Bazley's bounds for two charged anyons with statistics parameter 2/3 in a trap

Two anyons in a plane gain the phase exp(iπα), α = 2/3, on exchange, and their wavefunction vanishes at contact. They have H = ½(p₁² + p₂² + r₁² + r₂²) + V in oscillator units, with V = 2/r at distance r. E is the second level with relative angular momentum α and an unexcited centre of mass.

Bounds are rounded outwards (lower ones down, upper ones up). Gaps and other percentages come from the printed numbers.

Write the state as f(r) times the free r^(2/3) exp(−r²/4). On f, H = 8/3 + K + V, and means ⟨…⟩ have the weight r^(7/3) exp(−r²/2). Here Krᵏ = k rᵏ − k(k + 4/3) rᵏ⁻², so Kr² = −20/3 + 2r² and Kr⁴ = −(64/3)r² + 4r⁴. ⟨Krᵏ⟩ = 0 and ⟨r⟩ = μ = √2 Γ(13/6)/Γ(5/3) ≈ 1.695560 give ⟨r⁻¹⟩ = (3/7)μ, ⟨r²⟩ = 10/3, ⟨r³⟩ = (13/3)μ, ⟨r⁴⟩ = 160/9, ⟨r⁵⟩ = (247/9)μ, ⟨r⁶⟩ = 3520/27, ⟨r⁷⟩ = (6175/27)μ, ⟨r⁸⟩ = 98560/81 and ⟨r⁹⟩ = (191425/81)μ.

K has eigenfunctions f₀ = 1, f₁ = 1 − (3/10)r² and f₂ = 1 − (3/5)r² + (9/160)r⁴, at 0, 2 and 4, and ⟨f₁²⟩ = ⟨1 − (3/5)r² + (9/100)r⁴⟩ = 1 − 2 + 8/5 = 3/5 and ⟨f₂²⟩ = ⟨1 − (6/5)r² + (189/400)r⁴ − (27/400)r⁶ + (81/25600)r⁸⟩ = 1 − 4 + 42/5 − 44/5 + 77/20 = 9/20. If P projects on the first n, Schwarz's inequality gives Bazley's V ≥ P(PV⁻¹P)⁻¹P. K plus this smaller operator is an n × n matrix with all other levels untouched, so its levels are lower bounds. V⁻¹ = r/2 needs
⟨f₀|r|f₀⟩ = ⟨r⟩ = μ
⟨f₀|r|f₁⟩ = ⟨r − (3/10)r³⟩ = μ − (13/10)μ = −(3/10)μ
⟨f₁|r|f₁⟩ = ⟨r − (3/5)r³ + (9/100)r⁵⟩ = μ − (13/5)μ + (247/100)μ = (87/100)μ
⟨f₀|r|f₂⟩ = ⟨r − (3/5)r³ + (9/160)r⁵⟩ = μ − (13/5)μ + (247/160)μ = −(9/160)μ
⟨f₁|r|f₂⟩ = ⟨r − (9/10)r³ + (189/800)r⁵ − (27/1600)r⁷⟩ = μ − (39/10)μ + (5187/800)μ − (247/64)μ = −(441/1600)μ
⟨f₂|r|f₂⟩ = ⟨r − (6/5)r³ + (189/400)r⁵ − (27/400)r⁷ + (81/25600)r⁹⟩ = μ − (26/5)μ + (5187/400)μ − (247/16)μ + (7657/1024)μ = (20673/25600)μ.
Normalized, V⁻¹ ≈ [[0.8478, −0.3283, −0.07109], [−0.3283, 1.229, −0.4497], [−0.07109, −0.4497, 1.521]], which is inverted before rounding.
For n = 2, inverting and adding K gives [[1.3157, 0.3514], [0.3514, 2.9073]], with second eigenvalue 2.1115 + √(0.7958² + 0.3514²) ≈ 2.981 < 4, so E − 8/3 ≥ 2.981.
For n = 3, inverting and adding K gives [[1.3640, 0.4346, 0.1922], [0.4346, 3.0506, 0.3309], [0.1922, 0.3309, 4.7641]], with second eigenvalue 3.077 < 6, so E − 8/3 ≥ 3.076.

From above, ⟨1/r − (3/10)r⟩ = (3/7)μ − (3/10)μ = (9/70)μ and ⟨1/r − (3/5)r + (9/100)r³⟩ = (3/7)μ − (3/5)μ + (39/100)μ = (153/700)μ give the Ritz matrix [[1.453, 0.563], [0.563, 3.235]], with second eigenvalue 2.344 + √(0.891² + 0.563²) ≈ 3.398. Here are the bounds on E − 8/3, with gaps relative to V's shift of this level, about 1.14.
n | lower | upper | gap
2 | 2.981 | 3.399 | 37%
3 | 3.076 | 3.175 | 8.7%
4 | 3.102 | 3.158 | 4.9%
8 | 3.128 | 3.147 | 1.7%
16 | 3.1372 | 3.1440 | 0.60%
32 | 3.1406 | 3.1434 | 0.25%
The last step divides the gap by 0.60/0.25 ≈ 2.4 ≈ 2^1.3, and 91% of the rest is the lower bound's, measured from the middle of the final enclosure. Even functions miss the cusp f′(0)/f(0) = 6/7. Inner projections and Rayleigh–Ritz on 6 powers of r, odd ones included (20 ms), give 3.143140698 ≤ E − 8/3 ≤ 3.143140714. Altogether 5.809807364 ≤ E ≤ 5.809807381.